Proving the ground-state spin of a Möbius ladder with 4 rungs as a hopping varies

The eight sites have one orbital each, and the 12 bonds are 1–2–…–8, 1–5, 1–8, 2–6, 3–7 and 4–8. The Hamiltonian is H = −t Σ hᵢⱼ + U Σ nᵢ↑nᵢ↓, where hᵢⱼ = Σσ (c†ᵢσ cⱼσ + h.c.) hops along a bond. Here t = 1 and U = 6, so energies are in units of t.

Let H(λ) be this Hamiltonian with the hopping on 1–5, 2–6, 3–7 and 4–8 multiplied by λ. E(S) is the finite model's lowest energy with four electrons and total spin S. Which spin is lowest at each point of 0.4 ≤ λ ≤ 1?

Lower bounds are rounded down, intervals where the spin is proved are rounded inwards, and those that contain a crossing outwards. Percentages come from the printed intervals.

Values on a grid prove nothing in between, but each E is a minimum of functions linear in λ, and so is concave. It therefore lies above the chord through any two lower bounds, between their points, and below the straight line ⟨H(λ)⟩ of any one trial state, whose slope is that state's hopping energy on the scaled bonds per unit λ. The lower bounds below come from verified Cholesky factorizations (the numbers of multiplets are 336 for S = 0 and 378 for S = 1; 0.6 s in all), and the lines from the lowest state at each point, rounded upwards.

λ | E(0) ≥ | line above E(0) | E(1) ≥ | line above E(1) | other spins ≥
0.4 | −5.5293 | −5.5012 − 0.07λ | −5.7713 | −5.7617 − 0.0237λ | −4.8285
0.65 | −5.7630 | −4.8359 − 1.426λ | −5.8111 | −5.4024 − 0.6286λ | −4.8285
0.7 | −5.8392 | −4.7024 − 1.6238λ | −5.8631 | −4.7681 − 1.5641λ | −4.8285
0.75 | −5.9538 | −3.2531 − 3.6007λ | −5.9705 | −3.9828 − 2.6501λ | −4.9143
0.77 | −6.0259 | −3.2429 − 3.6141λ | −6.0263 | −3.7867 − 2.9084λ | −4.9543
0.8 | −6.1346 | −3.2282 − 3.6329λ | −6.1175 | −3.5985 − 3.1485λ | −5.0143
1 | −6.8714 | −3.1442 − 3.7271λ | −6.8030 | −3.2336 − 3.5693λ | −5.4143

The lines above E(1) from λ = 0.4 and 0.65 meet at λ ≈ 0.59398, at a height of −5.7758. The nearest rival chord, under E(0), is at −5.7106 there and clears both ends too, so S = 1 on that whole interval. Between λ = 0.75 and 0.77, the chord under E(0) minus the line −3.9828 − 2.6501λ above E(1) goes from 0.016575 to −0.002523, which gives S = 1 from 0.75 up to 0.767. The points were chosen one at a time, each near the middle of a long stretch that was still open. Using every interval's chords and the lines from its two ends, they decide this much:

point added | proved | share of the range left open
0.4 and 1 | S = 1 on (0.4, 0.509); S = 0 on (0.966, 1) | 76%
0.8 | S = 1 on (0.4, 0.562); S = 0 on (0.794, 1) | 39%
0.7 | S = 1 on (0.4, 0.639) and (0.656, 0.717); S = 0 on (0.785, 1) | 14%
0.75 | S = 1 on (0.4, 0.639) and (0.656, 0.767); S = 0 on (0.776, 1) | 4.3%
0.65 | S = 1 on (0.4, 0.767); S = 0 on (0.776, 1) | 1.5%
0.77 | S = 1 on (0.4, 0.77037); S = 0 on (0.77095, 1) | 0.097%

The triplet and the singlet cross somewhere in 0.77037 ≤ λ ≤ 0.77095. At λ = 0.77 their lines' slopes are −2.9084 and −3.6141, so raising λ favours the singlet.